Bosons with three-body repulsion on the diamond chain at filling 1

Each site of the infinite diamond chain (each hub A is linked to the next through two B sites, which share a rung) holds any number of bosons, n = b†b. An A site (1/3 of all) has 4 side bonds, and a B site has 2 side bonds and 1 rung bond.
H = −Σ_side K_ij − 3 Σ_rung K_ij + Σ u_i, with K_ij = b_i†b_j + h.c. and u = −n(n − 1) + (10/3)n(n − 1)(n − 2).
Bound e, the lowest energy per site at mean density ⟨n⟩ = 1.

Bounds and percentage ranges are rounded outwards (lower ends down, upper ends up). Gaps and other percentages come from the printed numbers.

Anderson's bound writes H as a sum of overlapping cluster Hamiltonians h, each at least its lowest level. A chemical potential handles the density: replacing u by v = u + 4n shifts e by 4. Each h conserves N = Σ n, so small N can be diagonalized (levels at or near the minimum are rounded down, to certified floors). For the tail of large N, h is bounded by a sum of one-site floors, since ±K_ij ≤ n_i + n_j.
A side bond, from A to B, has h = −K₁₂ + ¼v₁ + 0.2v₂. On |0, 2⟩, |1, 1⟩, |2, 0⟩ it is [1.2, −√2, 0; −√2, 1.8, −√2; 0, −√2, 3/2]. For N = 0…4 the lowest levels are 0, −0.105, −0.4446, −0.25, 0.642. For whole n the floor is (5/6)n³ − 2.75n² + (23/12)n ≥ 3n − 6.5 on A and (2/3)n³ − 2.2n² + (4/3)n ≥ 3n − 6.8 on B, so h ≥ 3N − 13.3, which is at least 1.7 from N = 5 on.
A rung bond has h = −3K₁₂ + 0.6(v₁ + v₂). On |1, 1⟩, |2, 0⟩ (symmetrized) it is [4.8, −6; −6, 3.6]. For N = 0…4 the lowest levels are 0, −0.6, −1.83, −1.572, 0.689. For whole n the floor is 2n³ − 6.6n² + 4n ≥ 9n − 20.4 on each end, so h ≥ 9N − 40.8, which is at least 4.2 from N = 5 on.
So e ≥ −4 + 4/3 × (−0.4446) + 1/3 × (−1.83) ≥ −5.203.

For the star of bonds around an A site, let h be 0.41u + 1.45n at the centre, plus the mean of 0.3u + 0.98n − 1.52K over its 4 side neighbours. For N = 0…11 the lowest levels are 0, −0.122, −0.312, −0.476, −0.599, −0.667, −0.6712, −0.594, −0.404, −0.023, 0.631, 1.648. For whole n the floor is (41/30)n³ − 4.51n² + (461/150)n ≥ 1.05n − 3.06 on the centre and 0.25n³ − 0.825n² + 0.44n ≥ 1.05n − 2.52 on each of 4 tips, so h ≥ 1.05N − 13.14, which is at least −0.54 from N = 12 on.
For the star of bonds around a B site, let h be 0.58u + 2.24n at the centre, plus the mean of 0.295u + 1.295n − 1.24K over its 2 side neighbours, plus 0.27u + 1.31n − 1.5K for its rung neighbour. For N = 0…6 the lowest levels are 0, −0.186, −0.608, −0.7792, −0.775, −0.587, −0.174, and none is below 0.666 from there to N = 9. For whole n the floor is (29/15)n³ − 6.38n² + (296/75)n ≥ 3n − 8.16 on the centre, (59/120)n³ − 1.6225n² + (139/120)n ≥ 3n − 6.8525 on each of 2 tips and 0.9n³ − 2.97n² + 1.88n ≥ 3n − 6.92 on one tip, so h ≥ 3N − 28.785, which is at least 1.215 from N = 10 on.
The stars add up to H with u replaced by u + 4.04n, so e ≥ −4.04 + 1/3 × (−0.6712) + 2/3 × (−0.7792) ≥ −4.784.

Trial states bound e from above. The best Gutzwiller product of one-site states that was found has probabilities P(0), P(1), … ≈ 0.345, 0.413, 0.229, 0.013, <0.001, … with |⟨b⟩| = 0.91 on A, and 0.277, 0.424, 0.277, 0.022, <0.001, … with |⟨b⟩| = 0.97 on B. From its unrounded amplitudes, on-site energy −0.2376 and hopping −4.2197 give e ≤ −4.457. Products of clusters of 2 and 1 sites, holding all the rung bonds, give −4.543. Matrix-product states of bond dimension 2, 4, 8 and 12 give −4.628, −4.653, −4.656 and −4.656.

In the table, a cluster's bonds first have equal weights within a class, each with its share of its ends. Then each u, n and bond gets its own weight. The chemical potential is optimized for every entry. Sectors up to the listed N (lower for a row's smaller clusters) are certified one by one, on symmetric states, which hold the lowest level by Perron–Frobenius. A double star is a bond and every bond that touches it. A star's rim is the bonds among its tips. 'With all neighbours' adds every adjacent site, and all bonds among them. A ball of radius 2 has the sites within two steps of one, and their bonds. An asterisk means that the tail's floor is reached, so a higher N could do better. Gaps from the reweighted bounds to −4.656 are relative to T = 4.35, the size of the hopping energy in the matrix-product state.
clusters | sites | N ≤ | states in the largest sector | e ≥ (equal) | e ≥ (reweighted) | gap | seconds
bonds | 2, 2 | 24 | 25 | −5.201 | −5.194 | 12% | 0.2
triangles | 3 | 8 | 25 | −4.891 | −4.891 | 5.4% | 0.05
two triangles on one bond | 4 | 10 | 91 | −4.781 | −4.781 | 2.9% | 0.08
stars | 5, 4 | 13 | 194 | −4.795 | −4.780 | 2.9% | 0.5
stars with their rims | 5, 4 | 13 | 386 | −4.780 | −4.753 | 2.2% | 0.6
double stars | 6, 4 | 15 | 8832 | −4.756 | −4.725 | 1.6% | 5
triangles with all neighbours | 6 | 15 | 5016 | −4.740 | −4.723 | 1.5% | 3
bonds with all neighbours | 6, 4 | 15 | 5016 | −4.759 | −4.723 | 1.5% | 3
balls of radius 2 | 7, 8 | 19 | 62701 | −4.718 | −4.696* | 0.92% | 81

For the balls of radius 2, leaving the weights of n, of u or of the bonds unoptimized gives −4.712, −4.709 or −4.715. With all weights free, also making equivalent sites agree on every P(n) up to n = 4 gives −4.695. Thus −4.695 ≤ e ≤ −4.656, and the Gutzwiller bound is too high by 4.5% to 5.5% of T.

With the hopping scaled by s, using reweighted triangles with all neighbours:
s | e ≥ | Gutzwiller e ≤ | its largest |⟨b⟩|
1/4 | −1.556 | −1.475 | 0.88
1/2 | −2.565 | −2.410 | 0.93
3/4 | −3.631 | −3.415 | 0.95
5/4 | −5.831 | −5.522 | 0.98
3/2 | −6.950 | −6.604 | 0.99
2 | −9.210 | −8.801 | 1.00
As e is concave in s, the true hopping energy at s = 1 is at least (−9.21 + 4.656)/1 = −4.554 and at most (−4.656 + 2.565)/0.5 = −4.182.